Is Seidl's plan optimal for two electrons with a softened Coulomb repulsion?

On a continuous line, the unit cells from x = 0 to 5 have constant densities ρ = A 0.6, B 0.3, C 0.2, D 0.6, E 0.3. Pairs at distance d repel with w = 1/√(d² + 20.25). V is the least mean repulsion of any plan, a joint distribution of the 2 positions with density ρ.

Bounds on V are rounded outwards (lower ones down, upper ones up), and percentages come from the printed numbers. Numbers after “at least” are rounded down, and those after “within” up, as is the constant κ.

With ∫xρ = 4.7 and ∫x²ρ ≈ 15.67, the mean d² of a pair is at most 2(15.67 − 22.09/2) = 9.25, which would need a fixed centre of mass. As w is falling and convex in d², V ≥ 0.184.

The running totals of ρ are 0.6, 0.9, 1.1, 1.7, 2. Seidl's plan puts particles where they reach t and t + 1, for t uniform in (0, 1), moving linearly through
t | positions | repulsion, at the unrounded positions
0 | 0, 2.5 | 0.194
0.1 | 0.17, 3 | 0.188
0.6 | 1, 3.83 | 0.188
0.7 | 1.33, 4 | 0.191
0.9 | 2, 4.67 | 0.191
1 | 2.5, 5 | 0.194
Integrating over t gives V ≤ 0.18961168. The plan would be optimal if w were convex in d, but w is concave below d ≈ 3.18. The tangent at d = 5.73 stays under w down to 0, and using it on that stretch makes w convex and gives V ≥ 0.18140409. The two differ because neighbours come within 2.50.

A plan on cell centres becomes a continuous one, with the same distances, when all particles slide together across their cells. This one gives V ≤ 0.18845:
probability | cells | d | repulsion, rounded
0.3 | AD | 3 | 0.184900
0.3 | AE | 4 | 0.166091
0.3 | BD | 2 | 0.203069
0.1 | CC | 0 | 0.222222

For a lower bound, take any plan and round each coordinate up or down at random, independently and without bias, to a mesh of spacing h. That adds a variance of h²/6 on average, so if w″ ≤ κ the repulsion rises by at most κh²/6 for each pair. Here w″ peaks at d² = 30.375, and κ = 0.00223 suffices. Whatever the plan, each cell's weight goes equally to its ends, giving node occupations m. So for any potential u on the nodes, the rounded plan costs at least the mesh bound, Σmu + min(repulsion − Σu), minimized over all their configurations. For h = 1, with an optimal u rounded:
x = 0, 1, 2, 3, 4, 5: m = 0.3, 0.45, 0.25, 0.4, 0.45, 0.15; u = 0, 0.01881, 0.03267, 0.03796, 0.01979, 0.00098
Rounded down, Σmu is 0.040868 and the minimum is 0.146299, with particles at 1 and 3.

Finer meshes, with upper bounds from sliding plans across cells of side h (the best of which stands for V in gap/V), give
h | nodes | mesh bound | κh²/6, rounded up | V ≥ | V ≤ | gap/V | time
1 | 6 | 0.18716 | 0.00038 | 0.18678 | 0.18845 | 0.89% | <0.01 s
1/2 | 11 | 0.18768 | 0.00010 | 0.18758 | 0.18802 | 0.23% | <0.01 s
1/4 | 21 | 0.187820 | 0.000024 | 0.187796 | 0.187905 | 0.058% | <0.01 s
1/8 | 41 | 0.1878546 | 0.0000059 | 0.1878487 | 0.1878765 | 0.015% | 0.01 s
1/16 | 81 | 0.1878633 | 0.0000015 | 0.1878618 | 0.1878689 | 0.0038% | 0.01 s
1/32 | 161 | 0.18786553 | 0.00000037 | 0.18786516 | 0.18786681 | 0.00088% | 0.04 s

In the finest mesh plan, particles come as close as 0.031, and the centre of mass has variance 0.090, against 0.42 in Seidl's. A particle's mean distance to its nearest neighbour, by its cell, is (uncertified)
cell | A | B | C | D | E
Seidl's plan | 2.81 | 2.69 | 2.62 | 2.82 | 2.64
mesh plan | 3.58 | 1.84 | 0.50 | 2.64 | 3.72

The best of these bounds are 0.18786516 ≤ V ≤ 0.18786681, so Seidl's plan is too high by at least 0.92%. Changing the range in w = 1/√(d² + s), and taking the better of the mesh h = 1/16 and the bounds from Seidl's plan:
s | V ≥ | V ≤ | Seidl's plan | which is
2.25 | 0.3194 | 0.3195 | 0.3195 | optimal, as the tangent at d = 1.91 leaves w unchanged at all its distances
6.25 | 0.268840 | 0.268864 | 0.269130 | too high by at least 0.098%
49 | 0.131752 | 0.131756 | 0.132958 | too high by at least 0.91%
182.25 | 0.0723058 | 0.0723066 | 0.0725819 | too high by at least 0.38%